Handy–Bessis bounds for a linear rotor in the potential −3 cos⁴θ, with M = 0

A linear rigid rotor at an angle θ to a field has H = J² + V, with V = −3 cos⁴θ, in units of its rotational constant. Its angular momentum about the field is M = 0, and J is not truncated. Bound the lowest level of this sector, E₀.

Bounds, including derived ones, are rounded outwards (lower ones down, upper ones up). Widths come from the printed numbers.

Let z = cos θ, with a prime for d/dz. The lowest state has no node, so μₜ = ∫zᵗψ dz are the moments of a positive measure. For a test function h, (H − E)h = R with
  R = (z² − 1)h″ + 2zh′ + (−3z⁴ − E)h.
At E = E₀, ∫Rψ dz = 0. Taking h = zᵗ for even t gives
  −3μₜ₊₄ + [t(t + 1) − E]μₜ − t(t − 1)μₜ₋₂ = 0
With μ₀ = 1, in terms of E and μ₂,
  μ₄ = −(1/3)E
  μ₆ = (−2 + 6μ₂ − Eμ₂)/3
  μ₈ = (−20E + E² − 36μ₂)/9
  μ₁₀ = (−84 + 32E + 252μ₂ − 48Eμ₂ + E²μ₂)/9
  μ₁₂ = (336 − 1440E + 92E² − E³ − 3600μ₂ + 204Eμ₂)/27

Their Hankel matrix must be positive, also when weighted by 1 − z². For instance,
  μ₄ − μ₂² = (−E − 3μ₂²)/3 ≥ 0
  μ₂μ₆ − μ₄² = (−E² − 6μ₂ + 18μ₂² − 3Eμ₂²)/9 ≥ 0
Where that fails, some h has R > 0, which the integral above forbids at E₀. At E = −1.7,
  h = z² + 1.6
  h′ = 2z
  h″ = 2
  R = −3z⁶ − 4.8z⁴ + 7.7z² + 0.72
R is positive for −1 < z < 1. As h > 0 too, the local energy E + R/h exceeds E, and E₀ > −1.7 (Barta).
At E = −0.724,
  h = z⁶ + 3z⁴ + 5.8z² + 16.1
  h′ = 6z⁵ + 12z³ + 11.6z
  h″ = 30z⁴ + 36z² + 11.6
  R = −3z¹⁰ − 9z⁸ + 25.324z⁶ − 16.128z⁴ + 2.9992z² + 0.0564
R is positive for −1 < z < 1, with minimum 0.023 at z ≈ ±0.673. Also h > 0, so E₀ > −0.724.
At E = 0.3,
  h = −1
  h′ = 0
  h″ = 0
  R = 3z⁴ + 0.3
R is positive for −1 < z < 1, term by term. Here h < 0, so the local energy E + R/h is below E, and E₀ < 0.3.
At E = −0.65,
  h = −z⁴ − 1.4z² − 4.2
  h′ = −4z³ − 2.8z
  h″ = −12z² − 2.8
  R = 3z⁸ + 4.2z⁶ − 8.05z⁴ + 2.69z² + 0.07
R is positive for −1 < z < 1, with minimum 0.070 at z = 0. Here h < 0, so the local energy E + R/h is below E, and E₀ < −0.65.
The table has the best bounds found as more moments are used, each with an exactly checked h. Diagonalization guides the search for E. The interval's width is relative to the first excitation energy in this sector, E₁ − E₀ ≈ 1.35.

moments up to | largest parity block | E₀ | width | seconds
z⁴ | 2 | [−3.01, 0.01] | 2.2 | 0.04
z⁶ | 2 | [−1.38, −0.33] | 0.78 | 0.04
z⁸ | 3 | [−0.79, −0.665] | 0.093 | 0.04
z¹⁰ | 3 | [−0.721, −0.709] | 0.0089 | 0.05
z¹² | 4 | [−0.71462, −0.71397] | 4.8×10⁻⁴ | 0.05
z¹⁴ | 4 | [−0.714281, −0.714246] | 2.6×10⁻⁵ | 0.05
z¹⁶ | 5 | [−0.7142627, −0.7142614] | 9.6×10⁻⁷ | 0.07
z²⁰ | 6 | [−0.71426203, −0.71426202] | 7.4×10⁻⁹ | 0.08

With moments up to z⁸: without the matrix weighted by 1 − z², only E₀ ≤ −0.665 is found.

Perturbation theory about the free rotor multiplies its lowest state by 1 + h₁ + h₂ + …, with
  h₁ = 0.3z² + 0.15z⁴
  h₂ = (4224z² + 3372z⁴ + 2500z⁶ + 525z⁸)/84000
Its partial sums, of the terms as rounded, compare with the best bounds on E₀ as follows.

order | energy term | sum | (sum − nearer bound)/(E₁ − E₀)
0 and 1 | −0.6 | −0.600000000 | 0.085
2 | −88/875 ≈ −0.100571429 | −0.700571429 | 0.010
3 | ≈ −0.013574905 | −0.714146334 | 8.6×10⁻⁵
4 | ≈ −0.000503747 | −0.714650081 | −2.9×10⁻⁴
5 | ≈ 0.000307386 | −0.714342695 | −6.0×10⁻⁵
6 | ≈ 0.000080826 | −0.714261869 | 1.1×10⁻⁷

Let E* be the lowest level for M = 1. With test functions (1 − z²)^(1/2) h,
  R = (z² − 1)h″ + 4zh′ + (−3z⁴ + 2 − E)h
  −3μₜ₊₄ + [(t + 1)(t + 2) − E]μₜ − t(t − 1)μₜ₋₂ = 0
  μ₄ = (2 − E)/3
  μ₆ = (−2 + 12μ₂ − Eμ₂)/3
  μ₈ = (60 − 32E + E² − 36μ₂)/9
At E = 1.69,
  h = z⁴ + z² + 6.8
  h′ = 4z³ + 2z
  h″ = 12z² + 2
  R = −3z⁸ − 3z⁶ + 7.91z⁴ − 1.69z² + 0.108
R is positive for −1 < z < 1, with minimum 0.013 at z ≈ ±0.340. Also h > 0, so E* > 1.69.
At E = 1.737,
  h = −z⁴ − z² − 7.54
  h′ = −4z³ − 2z
  h″ = −12z² − 2
  R = 3z⁸ + 3z⁶ − 5.643z⁴ + 1.737z² + 0.01698
R is positive for −1 < z < 1, with minimum 0.017 at z = 0. Here h < 0, so the local energy E + R/h is below E, and E* < 1.737.
Moments up to z²⁰ put E* in [1.72195309, 1.72195310], and E* − E₀ in [2.43621511, 2.43621513].